The equation of state of the depleted Kondo model on the square lattice

Spin-½ electrons move on an infinite two-dimensional lattice with sites A and B in each cell. Each site i of kind A also has a localized spin ½, labelled i′. Each cell's bonds, with the far end's cell offset in brackets, are A–B, B–A(1,0), B–A(0,1), B–A(1,1). Each site has four bonds.

  H = −Σ_bonds t T_ij + Σ_sites J_K S_i·S_i′,

with T_ij = Σ_σ (c†_iσ c_jσ + h.c.), n_i = n_i↑ + n_i↓ and S_i the spin at i. Here t = 1; J_K = −4 on A; J_K = 0 on B. Let e(n) be the ground-state energy per site at n electrons per site. What do bounds on it prove about the chemical potential, the charge gap at n = 1 and phase separation?

Bounds are rounded outwards (lower ones down, upper ones up), and the lines' intercepts down. Percentages come from the printed numbers.

Lower bounds come from Anderson's argument. In a symmetry-averaged state equivalent terms have equal means, so one cell of H − μ Σ n_i has the same mean as any cluster operator h with the same total coefficient for each type of term. That mean is at least the lowest level of h over all particle numbers. The coefficients are optimized on the sites A00 B00 A01, and then on A00 B00 A01 B01 A11, there with T_ij and S_i·S_j allowed on further pairs, in 2 s a point. Sites are named by position, so B10 is site B of cell (1,0). Upper bounds are from mean-field states or strips in matrix-product states of bond dimension up to 64. The gap between the two is given relative to the energy that the upper bound gains over uncorrelated sites, filled at random so as to minimize just the on-site terms.

At n = 1, with sites numbered from 1 as listed, the coefficients on three sites round to
  h = −4(T_12 + T_23)/2 − 4(S_1·S_1′ + S_3·S_3′)/2.
With 0, 1, 2, … electrons the lowest levels are about 0.00, −3.09, −5.83, −6.196, −5.83, −3.09, 0.00. The proved minimum gives e ≥ −6.1961/2 ≥ −3.099.

The table's other lower bounds, including all those on 5 sites, come from separate certificates that are not shown. Unless stated otherwise, what follows uses the better lower bound in each row. Each certificate holds at every density, as a line of slope μ below e(n).
n | lower bound, 3 sites | lower bound, 5 sites | upper bound | uncorrelated sites | gap | the better bound's line
1/4 | −1.133 | −1.099 | −0.867 | −0.250 | 38% | −0.123 − 3.904n
1/2 | −2.153 | −1.867 | −1.408 | −0.500 | 51% | −1.046 − 1.643n
3/4 | −2.930 | −2.184 | −1.674 | −0.500 | 43% | −1.469 − 0.954n
1 | −3.099 | −2.269 | −1.759 | −0.500 | 41% | −2.269
5/4 | −2.930 | −2.184 | −1.674 | −0.500 | 43% | −3.377 + 0.954n
3/2 | −2.153 | −1.867 | −1.408 | −0.500 | 51% | −4.332 + 1.643n
7/4 | −1.133 | −1.099 | −0.867 | −0.250 | 38% | −7.931 + 3.904n
Exactly, e(0) = 0 and e(2) = 0.

Since e is convex, its slopes on either side of n lie between those of any chords to a lower and a higher density. The best chords give:
  n = 1/4: μ ≥ (−1.099 − 0)/0.25 ≥ −4.40 and μ ≤ (−1.408 + 1.099)/0.25 ≤ −1.23
  n = 1/2: μ ≥ (−1.867 − 0)/0.5 ≥ −3.74 and μ ≤ (−1.759 + 1.867)/0.5 ≤ 0.22
  n = 3/4: μ ≥ (−2.184 + 0.867)/0.5 ≥ −2.64 and μ ≤ (−1.674 + 2.184)/0.5 ≤ 1.02
  n = 1: μ ≥ (−2.269 + 1.408)/0.5 ≥ −1.73 and μ ≤ (−1.408 + 2.269)/0.5 ≤ 1.73
  n = 5/4: μ ≥ (−2.184 + 1.674)/0.5 ≥ −1.02 and μ ≤ (−0.867 + 2.184)/0.5 ≤ 2.64
  n = 3/2: μ ≥ (−1.867 + 1.759)/0.5 ≥ −0.22 and μ ≤ (0 + 1.867)/0.5 ≤ 3.74
  n = 7/4: μ ≥ (−1.099 + 1.408)/0.25 ≥ 1.23 and μ ≤ (0 + 1.099)/0.25 ≤ 4.40
The charge gap at n = 1, the jump of the slope, is at most 1.73 + 1.73 = 3.46. Chords cannot show that it is positive.

If two densities coexist, e is linear between them. That rules out these pairs, and any that enclose them:
  0 and 3/4: mixed with weights 2/3 and 1/3, they have energy at least −0.728, but e(1/4) ≤ −0.867;
  1/4 and 5/4: mixed with weights 3/4 and 1/4, they have energy at least −1.371, but e(1/2) ≤ −1.408;
  3/4 and 7/4: mixed with weights 1/4 and 3/4, they have energy at least −1.371, but e(3/2) ≤ −1.408;
  5/4 and 2: mixed with weights 1/3 and 2/3, they have energy at least −0.728, but e(7/4) ≤ −0.867.

At a given μ the density minimizes e − μn. A line a + sn and a trial value Φ of e − μn then require a + (s − μ)n ≤ Φ.
  At μ = −2.5 the state with n = 1/4 reaches −0.242, so n ≥ (−0.242 + 0.123)/(−3.904 + 2.5) ≥ 0.08 and n ≤ (−0.242 + 1.469)/(−0.954 + 2.5) ≤ 0.80.
  At μ = −1 the state with n = 3/4 reaches −0.924, so n ≥ (−0.924 + 0.123)/(−3.904 + 1) ≥ 0.27 and n ≤ (−0.924 + 3.377)/(0.954 + 1) ≤ 1.26.
  At μ = 1 the state with n = 5/4 reaches −2.924, so n ≥ (−2.924 + 1.469)/(−0.954 − 1) ≥ 0.74 and n ≤ (−2.924 + 7.931)/(3.904 − 1) ≤ 1.73.
  At μ = 2.5 the state with n = 7/4 reaches −5.242, so n ≥ (−5.242 + 3.377)/(0.954 − 2.5) ≥ 1.20 and n ≤ (−5.242 + 7.931)/(3.904 − 2.5) ≤ 1.92.